A Landau-level droplet of seven spin-polarized fermions at L = 33 with inverse-square repulsion: bounds from smaller clusters

Seven spin-polarized fermions in the plane are restricted to one Landau level, with orbitals of angular momentum 0, 1, 2, … and total angular momentum L = 33, which leaves 65 states. A pair of relative angular momentum m (odd) has the energy V_m = 1/m, which is 1/r² in the lowest level, scaled. Bound the least interaction energy E.

Bounds are rounded outwards (lower ones down, upper ones up), the certificate's constant down, and the first term of each S(x) up. Gaps come from the printed numbers.

The energy is Σ V_m n_m, where n_m ≥ 0 is the mean number of pairs with that m, so conditions on the n_m bound it from below. The m of the 21 pairs sum to 7/2 times the part of L that isn't in the centre of mass, so Σ m n_m ≤ 7·33/2 = 115.5, a mean m ≤ 11/2. The optimum, on the convex hull of V_m, is n₅ = 15.75 and n₇ = 5.25, with V₅ = 0.2 and V₇ = 1/7, so E ≥ 15.75·0.2 + 5.25·(1/7) → 3.90.

The guiding-centre structure factor at wave number √x is a mean square. Averaged over directions, that says S(x) = 3.5 exp(x/2) + Σ n_m L_m(x) ≥ 0, with Laguerre's L_m. With the first term rounded up, that optimum has S(0.6) ≈ 4.73 + 15.75·(−0.534) + 5.25·(−0.504) ≈ −6.3. Imposing it at 19 points up to x = 5 gives 5.95, at n₁ ≈ 0.980, n₃ ≈ 12.94, n₉ ≈ 1.10 and n₁₁ ≈ 5.98 (rounded afterwards). The rounded certificate is V_m ≥ 0.9196 − 0.0812 m + 0.677 L_m(0.7) + 0.083 L_m(1.5) for m = 1, 3, …, 33, so E ≥ 21·0.9196 − 0.0812·115.5 − 0.677·4.97 − 0.083·7.41 ≥ 5.95.

Clusters give another bound. Let e_k(M) be the least energy of k particles with angular momentum M. Any k of the seven have the same energy per pair as the whole, and a mean internal M ≤ 33(k − 1)/6, so the lower convex hull of e_k over all M ≤ 33 bounds that energy. Only M near the mean are listed, but the hull also takes in the others, bounded by diagonalization or by the hull for k − 1.
k = 3, mean M ≤ 11: for M = 6 to 16, e₃ ≥ 1.3, 1.3, 1.3, 0.7543, 0.7543, 0.7236, 0.55, 0.55, 0.5452, 0.4305, 0.4305. The hull rests on M = 9 and 12, so E ≥ (21/3)·[(1/3)·0.7543 + (2/3)·0.55] ≥ 4.32.
k = 4, mean M ≤ 33/2: for M = 12 to 21, e₄ ≥ 2.4621, 2.4107, 1.817, 1.817, 1.7725, 1.7541, 1.2795, 1.2795, 1.2419, 1.1829. The hull rests on M = 14 and 18, so E ≥ (21/6)·[(3/8)·1.817 + (5/8)·1.2795] ≥ 5.18.
k = 5, mean M ≤ 22: for M = 17 to 27, e₅ ≥ 4.2936, 3.7861, 3.7861, 3.3085, 3.3085, 2.9873, 2.9873, 2.9278, 2.4497, 2.4497, 2.3918. The hull rests on M = 20 and 25, so E ≥ (21/10)·[(3/5)·3.3085 + (2/5)·2.4497] ≥ 6.22.
k = 6, mean M ≤ 55/2: for M = 23 to 32, e₆ ≥ 6.2664, 5.9419, 5.4401, 5.4401, 5.1243, 5.1243, 4.8282, 4.3643, 4.3643, 4.3616. The hull rests on M = 25 and 30, so E ≥ (21/15)·[(1/2)·5.4401 + (1/2)·4.3643] ≥ 6.86.

From above, the best single configuration, in the orbitals 0, 3, 4, 5, 6, 7, 8, has n₁, n₃, …, n₁₅ ≈ 4.64, 5.21, 2.97, 2.45, 2.45, 1.87, 1.02, 0.39 and, from all its unrounded n_m, E ≤ 7.88. Diagonalization gives 3.90, 5.84, 3.47, 2.47, 2.09, 1.62, 0.97, 0.45 and E ≤ 7.39.
bound | largest matrix | E ≥ | gap/7.39 | time
pairs | 1 | 3.90 | 47% | –
pairs and S(x) | 1 | 5.95 | 19% | 6 ms
k = 3 | 21 | 4.32 | 42% | 20 ms
k = 4 | 54 | 5.18 | 30% | 20 ms
k = 5 | 255 | 6.22 | 16% | 70 ms
k = 6 | 199 | 6.86 | 7.2% | 50 ms

For L = 30 to 35, the best of these methods, rerun at each L, put E in [7.61, 8.55], [7.36, 8.07], [7.11, 7.83], [6.86, 7.39], [6.61, 7.39], [6.36, 7.17].